XY chain of five spins with a staggered mode

With Pauli matrices X, Y, Z, and no cut-off on the quanta, whose energy is the unit,
H = h + a†a + gV(a + a†), g = 0.5,
h = 0.25(X₁X₂ + Y₁Y₂ + X₂X₃ + Y₂Y₃ + X₃X₄ + Y₃Y₄ + X₄X₅ + Y₄Y₅),
V = Z₁ − Z₂ + Z₃ − Z₄ + Z₅.
Enclose the lowest energy E.

Bounds are rounded outwards (lower ones down, upper ones up). Gaps come from the printed numbers.

h has the lowest level −1.366. With |A|² = A†A, dropping |a + gV|² leaves h − 0.25V² ≥ −6.418, where
V² = 5 − 2(Z₁Z₂ − Z₁Z₃ + Z₁Z₄ − Z₁Z₅ + Z₂Z₃ − Z₂Z₄ + Z₂Z₅ + Z₃Z₄ − Z₃Z₅ + Z₄Z₅).
The bound ignores the commutators
C = [h, V] = i(X₁Y₂ − Y₁X₂ − X₂Y₃ + Y₂X₃ + X₃Y₄ − Y₃X₄ − X₄Y₅ + Y₄X₅),
D = [V, C] = −4(X₁X₂ + Y₁Y₂ + X₂X₃ + Y₂Y₃ + X₃X₄ + Y₃Y₄ + X₄X₅ + Y₄Y₅),
C†C = 8 − 2(Z₁Z₂ − X₁X₃ − Y₁Y₃ + Z₂Z₃ − X₂X₄ − Y₂Y₄ + Z₃Z₄ − X₃X₅ − Y₃Y₅ + Z₄Z₅) + 2(X₁Y₂X₃Y₄ − X₁Y₂Y₃X₄ − Y₁X₂X₃Y₄ + Y₁X₂Y₃X₄ − X₁Y₂X₄Y₅ + X₁Y₂Y₄X₅ + Y₁X₂X₄Y₅ − Y₁X₂Y₄X₅ + X₂Y₃X₄Y₅ − X₂Y₃Y₄X₅ − Y₂X₃X₄Y₅ + Y₂X₃Y₄X₅).

Eigenstates have ⟨[H, Va]⟩ = ⟨(C − V)a − gV²⟩ = 0. Adding cg times this and its adjoint turns the square into |a + g(1 − c)V − gcC|², and leaves h − g²[(1 + c²)V² − c(1 − c)D + c²C†C]. Its lowest level, a lower bound on E for any c, is at least −6.396 at c = 0.02, −6.390 at 0.03, −6.385 at 0.05, −6.420 at 0.1 and −6.521 at 0.15 (near the best of eleven values tried, 20 ms in all). For c = 0.05 the operator is
h − 0.250625V² + 0.011875D − 0.000625C†C = −1.258125 + 0.2025(X₁X₂ + Y₁Y₂ + X₂X₃ + Y₂Y₃ + X₃X₄ + Y₃Y₄ + X₄X₅ + Y₄Y₅) + 0.5025(Z₁Z₂ + Z₂Z₃ + Z₃Z₄ + Z₄Z₅) − 0.00125(X₁X₃ + Y₁Y₃ + X₂X₄ + Y₂Y₄ + X₃X₅ + Y₃Y₅) − 0.50125(Z₁Z₃ − Z₁Z₄ + Z₁Z₅ + Z₂Z₄ − Z₂Z₅ + Z₃Z₅) − 0.00125(X₁Y₂X₃Y₄ − X₁Y₂Y₃X₄ − Y₁X₂X₃Y₄ + Y₁X₂Y₃X₄ − X₁Y₂X₄Y₅ + X₁Y₂Y₄X₅ + Y₁X₂X₄Y₅ − Y₁X₂Y₄X₅ + X₂Y₃X₄Y₅ − X₂Y₃Y₄X₅ − Y₂X₃X₄Y₅ + Y₂X₃Y₄X₅).

The adiabatic bound works with the coordinate q = (a + a†)/2 instead. The zero-point energy of an oscillator of frequency κ gives a†a ≥ (1 − κ²)q² − (1 − κ)/2, and what is left can be minimized at each q. The lowest level of h + qV is concave in q, so it lies above its chords, and its slope is at most 5 in size. At q = 0, ±0.4, …, ±3.2 it is at least −1.367, −2.523, −4.296, −6.204, −8.154, −10.124, −12.104, −14.089, −16.078. With κ = 0.05 the worst piece is −0.194 − 4.9625q + 0.9975q² − 0.475, at q ≈ 2.487, so E ≥ −6.842. A finer and wider grid gives −6.841 at κ = 0.05, and a coherent state at q = 2.5 gives E ≤ −6.349.

Ritz gives −2.514 with 1 quantum, −3.565 with 2, −4.899 with 4, −6.029 with 8 and −6.3521 with 16. From below, E ≥ x if every 32×32 pivot Fₙ = h + n − x − (n + 1)g²VFₙ₊₁⁻¹V is positive, where a completed square shows Fₙ ≥ n/2 for large n. With that and Ritz at 46 quanta, E is in [−6.3537867, −6.3537866] (0.1 s). Relative to the shift from h's level (≈ 4.99) the gaps are 1.3% (square), 0.63% (commutator) and 9.8% (adiabatic).

uncertified means | h | V² | D | C†C
lowest level at c = 0 | −0.33 | 24.33 | 5.35 | 15.39
at c = 0.05 | −0.27 | 24.56 | 4.31 | 15.65
Ritz state, with ⟨a†a⟩ ≈ 6.1 | −0.21 | 24.73 | 3.31 | 16.00

As g varies, with the lower bounds on the left:
g | square | commutator (c) | adiabatic (κ) | E | coherent state
0.125 | −1.520 | −1.482 (0.25) | −1.618 (0.65) | [−1.449, −1.448] | −1.391
0.25 | −2.181 | −2.092 (0.15) | −2.400 (0.2) | [−2.003, −2.002] | −1.948
0.375 | −3.813 | −3.760 (0.1) | −4.176 (0.05) | [−3.705, −3.704] | −3.691
0.5 | −6.418 | −6.385 (0.05) | −6.841 (0.05) | [−6.354, −6.353] | −6.349
0.75 | −14.137 | −14.122 (0.02) | −14.607 (0) | [−14.108, −14.107] | −14.106
1 | −25.042 | −25.034 (0.01) | −25.525 (0) | [−25.026, −25.025] | −25.024